Is there a gap in a weighted Motzkin chain?

Each site of an infinite chain has the states |0⟩, |u⟩, |d⟩, and H = Σhᵢ, where hᵢ acts on 2 consecutive sites as P₁ + P₂ + P₃ + P₄, with orthogonal projectors on
P₁: |0u⟩ − |u0⟩
P₂: |d0⟩ − |0d⟩
P₃: 2|00⟩ − |ud⟩
P₄: |du⟩
Bound Δ, the infimum of the positive spectrum over all finite defects and domain walls between zero-energy states.

Lower bounds on the levels εₘ are rounded down.

The moves conserve the count N(u) − N(d). Up to period 3, the repeating patterns on which no term acts are u and d.

On 3 sites, h₁+h₂ splits the strings on which it acts into connected classes:
000 0ud u0d ud0: [[16,−4,0,−4], [−4,7,−5,0], [0,−5,10,−5], [−4,0,−5,7]]/10, eigenvalues 0, 7/10, 13/10, 2
00u 0u0 u00 uud udu (and 1 more with this spectrum): [[13,−5,0,0,−4], [−5,10,−5,0,0], [0,−5,13,−4,0], [0,0,−4,2,0], [−4,0,0,0,12]]/10, characteristic polynomial (x − 1)(100x⁴ − 400x³ + 475x² − 150x + 4), eigenvalues 0.0293, 0.445, 1, 1.55, …
0uu u0u uu0 (and 1 more with this spectrum): [[1,−1,0], [−1,2,−1], [0,−1,1]]/2, eigenvalues 0, 1/2, 3/2
0du d0u du0: [[3,−1,0], [−1,2,−1], [0,−1,3]]/2, eigenvalues 1/2, 3/2, 2
duu (and 1 more with this spectrum): 1

Lower bounds. Let εₘ be the least nonzero level of m consecutive terms with open ends. Terms more than 1 apart commute, so their products are ≥ 0, and ‖h‖ ≤ 1. Squaring the block and adding its translates, as Knabe did, then gives Δ ≥ (mεₘ − 1)/(m − 1), which no length below makes positive. A semidefinite program also looks for a γ for which H² − γH splits into positive m-term pieces and positive distant products, so Δ ≥ γ.
m | largest matrix | εₘ ≥ | in the class of | unknowns in the program | γ | seconds
2 | 5 | 0.0293 | 00u | 4 | fails (≈ −0.94) | 0.03
3 | 12 | 0.0143 | 000u | 50 | fails (≈ −0.085) | 0.05
4 | 30 | 0.0199 | 000uu | 371 | none | 0.1
5 | 76 | 0.0229 | 000uuu | – | not run | 0.06
6 | 196 | 0.0248 | 000uuuu | – | not run | 0.2

Upper bounds. H maps a finite defect in such patterns only to other shapes and positions of it, and any positive level among these is at least Δ (z is the Bloch phase per step, tried at ±1). A search of hundreds of defects for low levels gave these examples:
- …ddd uuu… cannot move. On it H = 1.
- …uuu 0 uuu… only hops, in steps of 1. On it 2H = 2 − z − z⁻¹. Its rank is 0 at z = 1 but 1 at z = −1. So a band rises continuously from zero, as about 0.50 times the squared change in wave number.

Hence Δ = 0, and no block of any length could give a positive bound.